An entropy bound for a polygonal well

(a) A particle in the plane has H = −∇² + N² (ħ²/2m = 1), where N = max[2x + 3y, −3x, x − 3y]. Enclose its lowest energy E₀.
(b) As in (a), with N = max[−3x, x − 3y, 4x + y, 2x + 3y].
(c) As in (a), with N = max[−3x, x − 3y, 6x + y, 2x + 3y].

Bounds are rounded outwards (lower ones down, upper ones up). Percentage gaps come from the rounded numbers as printed.

(a) Cut the polygon N ≤ 1 into triangles from the origin. The polygon's sides are
  2x + 3y = 1 from (2/3, −1/9) to (−1/3, 5/9): area 1/6, |∇N|² = 13
  −3x = 1 from (−1/3, 5/9) to (−1/3, −4/9): area 1/6, |∇N|² = 9
  x − 3y = 1 from (−1/3, −4/9) to (2/3, −1/9): area 1/6, |∇N|² = 10
So its area is A = 1/6 + 1/6 + 1/6 = 1/2, and |∇N|² has the mean μ = (13/6 + 3/2 + 5/3)/(1/2) = 32/3.

The logarithmic Sobolev inequality and Gibbs's principle give βE₀ ≥ 2 + ln(πβ/Z) for every β > 0, where Z = ∫exp(−βN²) = A/β. The best β makes the right side 2. The logarithmic Sobolev bound is E₀ ≥ 2√(π/A) = 2√(2π) = 2√2·√π > 5.01.

The state exp(−aN²/2) has the energy μa + 1/a. The best width of the trial state gives E₀ ≤ 2√μ = 2√(32/3) = 8√6/3 < 6.54.

So 5.01 ≤ E₀ ≤ 6.54, a gap of 23% of the upper bound. A grid gives about 5.34 (uncertified).

(b) The polygon's sides are
  −3x = 1 from (−1/3, 5/9) to (−1/3, −4/9): area 1/6, |∇N|² = 9
  x − 3y = 1 from (−1/3, −4/9) to (4/13, −3/13): area 25/234, |∇N|² = 10
  4x + y = 1 from (4/13, −3/13) to (1/5, 1/5): area 7/130, |∇N|² = 17
  2x + 3y = 1 from (1/5, 1/5) to (−1/3, 5/9): area 4/45, |∇N|² = 13
So its area is A = 1/6 + 25/234 + 7/130 + 4/45 = 487/1170, and |∇N|² has the mean μ = (3/2 + 125/117 + 119/130 + 52/45)/(487/1170) = 5428/487.

The logarithmic Sobolev bound is E₀ ≥ 2√(π/A) = 2√(1170π/487) = 6√63310·√π/487 > 5.49.

The best width of the trial state gives E₀ ≤ 2√μ = 2√(5428/487) = 4√660859/487 < 6.68.

So 5.49 ≤ E₀ ≤ 6.68, a gap of 18% of the upper bound. A grid gives about 5.74 (uncertified).

(c) The polygon's sides are
  −3x = 1 from (−1/3, 5/9) to (−1/3, −4/9): area 1/6, |∇N|² = 9
  x − 3y = 1 from (−1/3, −4/9) to (4/19, −5/19): area 31/342, |∇N|² = 10
  6x + y = 1 from (4/19, −5/19) to (1/8, 1/4): area 13/304, |∇N|² = 37
  2x + 3y = 1 from (1/8, 1/4) to (−1/3, 5/9): area 11/144, |∇N|² = 13
So its area is A = 1/6 + 31/342 + 13/304 + 11/144 = 515/1368, and |∇N|² has the mean μ = (3/2 + 155/171 + 481/304 + 143/144)/(515/1368) = 1363/103.

The logarithmic Sobolev bound is E₀ ≥ 2√(π/A) = 2√(1368π/515) = 12√19570·√π/515 > 5.77.

The best width of the trial state gives E₀ ≤ 2√μ = 2√(1363/103) = 2√140389/103 < 7.28.

So 5.77 ≤ E₀ ≤ 7.28, a gap of 21% of the upper bound. A grid gives about 6.16 (uncertified).